Zero-range trimers of two identical ²³Na bosons and one ³⁹K atom

Two identical ²³Na bosons and one ³⁹K atom are at rest in the continuum, with orbital angular momentum L = 0. Units are such that ħ²/2m = 1 and 23/39. The ²³Na–³⁹K and ²³Na–²³Na pairs have zero-range s-wave forces, which act only while the third particle's wave number q is below Λ = 1. The scattering length is a₁ = −50, −200, −1000, ∞, 5000, 200 or 10 for the first, with a₂ = ∞. Enclose the trimers' energies E = −B.

Bounds and ranges are rounded outwards (lower ends down, upper ends up), with λ and each entry of Schur's maximum rounded up. Percentage excesses and successive ratios come from the printed bounds.

Counting levels. Below the dimer threshold, the number of levels under −B equals the number of eigenvalues above 1 of the Skorniakov–Ter-Martirosian kernel K(q, q′) on 0 < q < Λ (Birman–Schwinger). With k = ħ²/2m, a pair ij and its spectator l have kinetic energy κp² + νq², where κ = kᵢ + kⱼ and ν = kₗ + kᵢkⱼ/κ, and d(q) is the pair's inverse scattering amplitude. Passing a particle k from a pair κ to a pair κ′ contributes w/(π sin φ) times the Legendre function Q₀(z) = artanh(1/z), where sin φ = k/√(κκ′) and w counts the exchanges:
²³Na–³⁹K has κ = 62/39 and ν = 85/62, so d₁(q) = √(0.8624q² + (39/62)B) − 1/a₁;
²³Na–²³Na has κ = 2 and ν = 85/78, so d₂(q) = √((85/156)q² + (1/2)B) − 1/a₂;
w = 1 and sin φ ≈ 0.3710 give K₁₁ ≈ 0.8581 Q₀[((62/39)q² + (62/39)q′² + B)/((46/39)qq′)]/√(d₁(q) d₁(q′));
w = √2 and sin φ ≈ 0.5608 give K₁₂ ≈ 0.8027 Q₀[(2q² + (62/39)q′² + B)/(2qq′)]/√(d₁(q) d₂(q′)).
K is symmetric, and its other blocks vanish. These decimals are rounded, and everything is calculated from the unrounded κ, ν and sin φ.

Scale invariance. At B = 1/a = 0 and without the cut-off, each block multiplies q^(is − 1/2) by 2w sinh(φs)/[s sin 2φ cosh(πs/2)], with q measured in units of √κ. At s = 0 these form the matrix [1.1032, 1.8134; 1.8134, 0], whose top eigenvalue is at most λ = 2.448. It falls to 1 at s₀ ∈ [1.01740, 1.01741], so when every a is infinite there is an Efimov tower, with energy ratios tending to exp(2π/s₀) ≈ 480.9. Since Q₀ is positive and falls as B grows, Schur's test rules out levels below −B if d(q) ≥ λq√(ν/κ) for all q < Λ. Take a₁ = ∞. The worst q is Λ, so B ≤ max of κ(λΛ√(ν/κ) + 1/a)² − νΛ², that is of 6.85 and 5.45.

Sharper tests. A trace of K² or K⁴ below 1 also excludes levels. For two-sided bounds, K is interpolated at n Gauss points on each of about 5 panels (more at shallower depths). Analyticity bounds the error in the Hilbert–Schmidt norm by a δ ∝ 3⁻ⁿ, and no eigenvalue moves by more. For the lowest level:
test | B ≥ | B ≤ | its excess over the best lower bound | time
Schur's test | – | 6.85 | 12030% | <0.01 s
tr K² < 1 | – | 0.0980 | 74% | 0.05 s
tr K⁴ < 1 | – | 0.0620 | 9.8% | 0.05 s
n = 7, δ ≈ 0.095 | 0.032 | 0.094 | 66% | 0.07 s
n = 10, δ ≈ 0.0035 | 0.0553 | 0.0576 | 2.0% | 0.1 s
n = 14, δ ≈ 4.3×10⁻⁵ | 0.056458 | 0.056486 | 0.025% | 0.09 s
n = 19, δ ≈ 1.8×10⁻⁷ | 0.05647188 | 0.05647213 | 0.00044% | 0.1 s
At that level K's largest eigenvalues in size are about 1.000, −0.550, 0.197, −0.112 and 0.039; all but the 1 are slack in the traces. The leading eigenvector is 65% ²³Na–³⁹K and 35% ²³Na–²³Na. As the depth below threshold shrinks, the three highest eigenvalues rise (uncertified; the trace runs over all, unrounded):
depth | first | second | third | tr K²
6 | 0.0465 | 0.00020 | 1.1×10⁻⁶ | 0.002812
0.6 | 0.3915 | 0.0233 | 0.00158 | 0.1999
0.06 | 0.9856 | 0.1908 | 0.0369 | 1.315
0.006 | 1.440 | 0.4856 | 0.1520 | 3.045
0.0006 | 1.731 | 0.7968 | 0.3289 | 4.909
6×10⁻⁶ | 2.044 | 1.303 | 0.7364 | 8.681
6×10⁻⁸ | 2.193 | 1.639 | 1.102 | 12.46

The spectrum, with n = 19 (14 for the last column) and up to five levels. Depths are measured from the threshold.
a₁ | threshold B | depths of the levels | any other is shallower than
−50 | 0 | [0.04912, 0.04913] | 1×10⁻⁹
−200 | 0 | [0.05458, 0.05459]; [4.275×10⁻⁵, 4.276×10⁻⁵] | 1×10⁻⁹
−1000 | 0 | [0.05609, 0.05610]; [9.746×10⁻⁵, 9.747×10⁻⁵] | 1×10⁻⁹
∞ | 0 | [0.056471, 0.056473]; [0.00011483, 0.00011484]; [2.3875×10⁻⁷, 2.3877×10⁻⁷] | 1×10⁻⁹
5000 | 6.359×10⁻⁸ | [0.05654, 0.05655]; [0.0001184, 0.0001185]; [3.736×10⁻⁷, 3.737×10⁻⁷] | 1×10⁻⁹
200 | 3.974×10⁻⁵ | [0.05835, 0.05836]; [0.0001861, 0.0001862] | 4×10⁻⁹
10 | 0.01590 | [0.08637, 0.08638] | 2×10⁻⁶
At a = ∞ successive ratios lie in [491.7, 491.8] and [480.9, 481.1], against the limit of about 480.9.